Second-order bounds on the C–O midpoint density in CO₂⁻

CO₂⁻ lies in the yz plane, with z pointing from C along the bisector of its two equal bonds. It has C–O = 1.24 Å and ∠OCO = 134°. Ĥ is the Coulomb Hamiltonian of 17 electrons (6 more are frozen) in 11 orbitals: 3a₁² 2b₂² 4a₁² 3b₂² 5a₁² 1b₁² 4b₂² 1a₂² 6a₁¹ of Hartree–Fock (ROHF) in aug-cc-pVDZ, and the lowest 2 of the 3 virtual combinations closest to the STO-3G space. Its rounded integrals define a finite-basis problem, not the continuum one. Energies are in Eh, with totals counted from E(ROHF) = −187.615 Eh. The spin-averaged Fock levels are 3a₁ −1.176 (69% on O), 2b₂ −1.088 (73% on O), 4a₁ −0.495 (84% on O), 3b₂ −0.404 (85% on O), 5a₁ −0.366 (71% on O), 1b₁ −0.358 (65% on O), 4b₂ −0.219 (100% on O), 1a₂ −0.211 (100% on O), 6a₁ 0.128 (69% on C), 2b₁ 0.537 (65% on C) and 7a₁ 0.957 (58% on C). Percentages are uncertified weights of orbitals on sets of like atoms and, below, of vectors in excitations i → a of the ROHF determinant (only the largest are listed).

ψ is the lowest of 1391 ²A₁ states (in C₂v), and A is the C–O midpoint density, the density of all electrons halfway between those nuclei, averaged over the 2 such bonds (in a₀⁻³). Operators are projected on these states. Enclose ⟨A⟩ in ψ with a width quadratic in the error of the trial states φ: configuration interaction truncated by excitation rank. A sharp floor under the second level may be used. Bounds are rounded outwards. Widths are taken from the printed bounds; other table entries, intermediate steps and diagnostics use unrounded values.

As exceptions, shares of the width and ratios quoted in the text come from the printed numbers. The bound s on the sine of φ's angle to ψ is rounded up.

The one-electron matrix of A has the rounded eigenvalues 0 (×9), 0.1074, 0.1258, and the frozen electrons add 0.0004. Filling the unrounded ones from either end with 9 up spins and 8 down spins gives A₋ = 0 ≤ A ≤ A₊ = 0.467. The second ²A₁ level (84% 5a₁ → 6a₁), rounded down, is β = 0.245. A verified Cholesky factorization of Ĥ − β plus a rank-one term proves that only ψ lies below it (this step needs the whole matrix, and is not timed below). Let E and a be the means in φ, r = (Ĥ − E)φ, σ = ‖r‖ and f = (A − a)φ. By Temple and Eckart, the sine of φ's angle to ψ is at most s = σ/√(σ² + (β − E)²).

For x ⊥ φ, subtracting [Ĥ, |x⟩⟨φ| − |φ⟩⟨x|] from A leaves ⟨A⟩ unchanged since ψ is an eigenstate (the hypervirial theorem). In φ, the mean becomes a′ = a − 2⟨r, x⟩ and the spread ρ = ‖f − Kx‖, where K is Ĥ − E projected off φ. Splitting ψ along and across φ then puts ⟨A⟩ between a′ ∓ 2sρ + s²(A∓ − a′ ∓ 2σ‖x‖), and solving Kx ≈ f removes the term linear in s.

CISDTQ has E = −0.0723 and σ = 0.01538, so s = 0.01538/√(0.01538² + 0.3173²) ≈ 0.0485. It has a = 0.45350, ‖f‖ = 0.03711 and ⟨r, f⟩ = −2.81×10⁻⁷. On f, K has mean 1.1761 and root mean square 1.3705, so the best multiple is x = (1.1761/1.3705²) f = 0.626 f, with ρ = 0.03711×√(1 − (1.1761/1.3705)²) ≈ 0.0191. With x minimizing ρ among m vectors f, Kf, …:
m | ms | ρ | ‖x‖ | a′ | 2sρ | lower | upper
0 | – | 0.0371 | 0 | 0.45350 | 0.00359 | 0.4488 | 0.4572
1 | 6 | 0.0191 | 0.0232 | 0.45350 | 0.00184 | 0.4505 | 0.4554
2 | 11 | 0.0111 | 0.0347 | 0.45349 | 0.00107 | 0.4513 | 0.4546
4 | 16 | 0.00540 | 0.0442 | 0.45350 | 0.000523 | 0.4519 | 0.4541
8 | 24 | 0.000400 | 0.0500 | 0.45350 | 3.87×10⁻⁵ | 0.4523 | 0.4536
16 | 34 | 7.82×10⁻⁶ | 0.0500 | 0.45350 | 7.57×10⁻⁷ | 0.4524 | 0.4536

At m = 8 the bounds are 0.45350 − 3.87×10⁻⁵ − 0.00234×(0.4535 + 0.0015) and 0.45350 + 3.87×10⁻⁵ + 0.00234×(0.0135 + 0.0015). The two terms in ρ are then 6.0% of the width, against 85% at m = 0. The last x is 63% 4a₁ → 6a₁ and 23% 3a₁ → 6a₁, and its largest contributions to a′ − a are −8.5×10⁻⁷ (3b₂ 1b₁ 4b₂² 1a₂ → 6a₁ 2b₁² 7a₁²), −7.3×10⁻⁷ (2b₂ 3b₂ 1b₁ 4b₂ 1a₂ → 6a₁ 2b₁² 7a₁²) and −7.1×10⁻⁷ (3b₂² 1b₁ 4b₂ 1a₂ → 6a₁ 2b₁² 7a₁²).

Diagonalization gives 0.4535, from which these errors are counted. Each row uses the first m within 15% of its best width (before clipping to A's range), and the last column divides its width by 0.00206, the distance from ROHF's 0.45556 to the uncertified true 0.45350 (A₋ or A₊ marks a bound no better than that):
φ | dimension | σ | s | error of a | of the last a′ | width at m = 0 | m used | lower | upper | relative width
ROHF | 1 | 0.357 | 0.825 | 0.0021 | 0.0019 | 0.38 | 1 | 0.10 | A₊ | 180
CIS | 13 | 0.356 | 0.823 | 0.0021 | 0.0018 | 0.38 | 1 | 0.10 | A₊ | 180
CISD | 123 | 0.130 | 0.386 | 0.00014 | 0.00015 | 0.12 | 4 | 0.379 | 0.463 | 41
CISDT | 534 | 0.0536 | 0.167 | 7.1×10⁻⁵ | 3.5×10⁻⁵ | 0.039 | 8 | 0.440 | 0.455 | 7.3
CISDTQ | 1133 | 0.0154 | 0.0485 | 6.1×10⁻⁶ | 1.9×10⁻⁶ | 0.0084 | 8 | 0.4523 | 0.4536 | 0.63

From CIS to CISDTQ, s falls 17-fold, the plain width 45-fold and the corrected one 280-fold. The ROHF value, 0.45556, is first excluded by CISDT, and CISDTQ proves that correlation in this space lowers ⟨A⟩ by 0.0019 to 0.0032 a₀⁻³. Of the uncertified shift, −0.00206, changes of occupation (chiefly 1b₁ −0.025, 1a₂ −0.028, 6a₁ +0.016, 2b₁ +0.057 and 7a₁ +0.026) supply −0.00101. The other −0.00105 is off-diagonal, A_pq times the density matrix, with its largest terms from 2b₂–3b₂ (2×0.0610×(−0.00440) ≈ −0.00054), 3a₁–4a₁ (2×0.0455×(−0.00454) ≈ −0.00041) and 4a₁–6a₁ (2×0.0187×(−0.00332) ≈ −0.00012).

Changing C–O from 1.24 Å, with new orbitals, CISDTQ gives:
C–O | ROHF | range | s | m | ρ | a′ | lower | upper
1.10 Å | 0.6375 | [0.001, 0.652] | 0.029 | 8 | 0.00042 | 0.63582 | 0.63529 | 0.63586
1.50 Å | 0.2506 | [0, 0.259] | 0.097 | 8 | 0.00067 | 0.2483 | 0.2458 | 0.2486
1.70 Å | 0.1619 | [0, 0.17] | 0.12 | 16 | 0.00013 | 0.1596 | 0.1574 | 0.1598
2.00 Å | 0.0864 | [0, 0.0929] | 0.070 | 16 | 0.00023 | 0.08464 | 0.08420 | 0.08472

So ⟨A⟩ falls at each step from 1.10 Å to 2.00 Å.